Energy bounds for the spin-½ Ising–XX chain with bronze-mean bonds

An infinite chain has spins Sₙ of length ½ (ħ = 1). A bond of type A adds 0.75 SᶻₙSᶻₙ₊₁ to H, and one of type B adds SˣₙSˣₙ₊₁ + SʸₙSʸₙ₊₁. The letters are those of the infinite word that A → AAAB, B → A generates. Bound the ground-state energy per site, e.

Bounds are rounded outwards (lower ones down, upper ones up). Gaps come from the printed bounds.

The word begins AAABAAABAAABAAAABAAABAAA. The letter counts transform by [[3, 1], [1, 0]], with leading eigenvalue (3 + √13)/2, so A and B have frequencies (1 + √13)/6 and (5 − √13)/6. Counting longer words in the substituted ones gives theirs likewise. Share each term equally among the windows of three spins that hold it. H is the sum of the windows' operators, so e is at least the mean of their lowest levels.

bonds | frequency | operator | lowest level
AA | (−2 + √13)/3 | 0.375 Sᶻ₁Sᶻ₂ + 0.375 Sᶻ₂Sᶻ₃ | −0.1875
AB | (5 − √13)/6 | 0.375 Sᶻ₁Sᶻ₂ + 0.5 (Sˣ₂Sˣ₃ + Sʸ₂Sʸ₃) | −√73/32 ≈ −0.2670
BA | (5 − √13)/6 | 0.5 (Sˣ₁Sˣ₂ + Sʸ₁Sʸ₂) + 0.375 Sᶻ₂Sᶻ₃ | −√73/32 ≈ −0.2670

So e ≥ −0.2245.

On four spins equal shares give −0.2170. Shares may depend on the word, if they still add up along the chain. These optimized and rounded ones do better:

bonds | frequency | operator | lowest level
AAA | (−3 + √13)/2 | 0.7 Sᶻ₂Sᶻ₃ + 0.05 Sᶻ₃Sᶻ₄ | −0.1875
AAB | (5 − √13)/6 | 0.4 Sᶻ₂Sᶻ₃ + 0.3 (Sˣ₃Sˣ₄ + Sʸ₃Sʸ₄) | −√13/20 ≈ −0.1803
ABA | (5 − √13)/6 | 0.3 Sᶻ₁Sᶻ₂ + 0.4 (Sˣ₂Sˣ₃ + Sʸ₂Sʸ₃) + 0.25 Sᶻ₃Sᶻ₄ | −√377/80 ≈ −0.2427
BAA | (5 − √13)/6 | 0.3 (Sˣ₁Sˣ₂ + Sʸ₁Sʸ₂) + 0.5 Sᶻ₂Sᶻ₃ + 0.05 Sᶻ₃Sᶻ₄ | −(1 + 2√61)/80 ≈ −0.2078

So e ≥ −0.2034.

On five spins equal shares give −0.2133. These optimized and rounded ones do better:

bonds | frequency | operator | lowest level
AAAA | (−7 + 2√13)/3 | 0.35 Sᶻ₂Sᶻ₃ + 0.4 Sᶻ₃Sᶻ₄ | −0.1875
AAAB | (5 − √13)/6 | 0.15 Sᶻ₂Sᶻ₃ + 0.35 Sᶻ₃Sᶻ₄ + 0.25 (Sˣ₄Sˣ₅ + Sʸ₄Sʸ₅) | −(3 + √149)/80 ≈ −0.19008
AABA | (5 − √13)/6 | 0.2 Sᶻ₁Sᶻ₂ + 0.2 Sᶻ₂Sᶻ₃ + 0.25 (Sˣ₃Sˣ₄ + Sʸ₃Sʸ₄) + 0.2 Sᶻ₄Sᶻ₅ | −(2 + √41)/40 ≈ −0.21008
ABAA | (5 − √13)/6 | 0.2 Sᶻ₁Sᶻ₂ + 0.25 (Sˣ₂Sˣ₃ + Sʸ₂Sʸ₃) + 0.2 Sᶻ₃Sᶻ₄ + 0.2 Sᶻ₄Sᶻ₅ | −(2 + √41)/40 ≈ −0.21008
BAAA | (5 − √13)/6 | 0.25 (Sˣ₁Sˣ₂ + Sʸ₁Sʸ₂) + 0.35 Sᶻ₂Sᶻ₃ + 0.2 Sᶻ₃Sᶻ₄ | −(4 + √149)/80 ≈ −0.20258

So e ≥ −0.2021.

From above, cut the chain into blocks in symmetrized ground states, so that cut bonds average to zero. For example, open blocks have ground energies −0.188 for A, −0.500 for B, −0.563 for AAA, −0.722 for AAB and −0.625 for ABA. Optimized cuts give e ≤ −0.159 for blocks of up to 2 spins, −0.178 for 4, −0.185 for 6, −0.189 for 8, −0.191 for 10, −0.1936 for 12 and −0.1949 for 14. With up to six, the main blocks are AABAA (42% of the spins), BAAA (35%) and BAAAB (13%). After 6 substitutions A and B become blocks of 1549 and 469 spins that tile the chain with the frequencies of A and B. On them, matrix-product states of bond dimension 16 have energies of at most −312.846 and −94.499, so the mean energy over the mean length gives e ≤ −0.201926.

In the optimized lower bounds below, each window may pass to the next any operator on their common spins, which can beat the shares printed above. A gap is the distance to −0.201926, as a fraction of |e| ≈ 0.201926.

spins | words | equal shares | gap | optimized | gap | time
3 | 3 | −0.2245 | 11% | −0.2245 | 11% | 0.07 s
4 | 4 | −0.2170 | 7.5% | −0.202026 | 0.050% | 0.1 s
5 | 5 | −0.2133 | 5.6% | −0.202026 | 0.050% | 0.2 s
6 | 6 | −0.2110 | 4.5% | −0.202026 | 0.050% | 0.5 s
7 | 7 | −0.20951 | 3.8% | −0.202026 | 0.050% | 4 s

Hence −0.202026 ≤ e ≤ −0.201926. The lower bound comes from the optimized windows of four spins in this table, by a separate certificate that is not printed.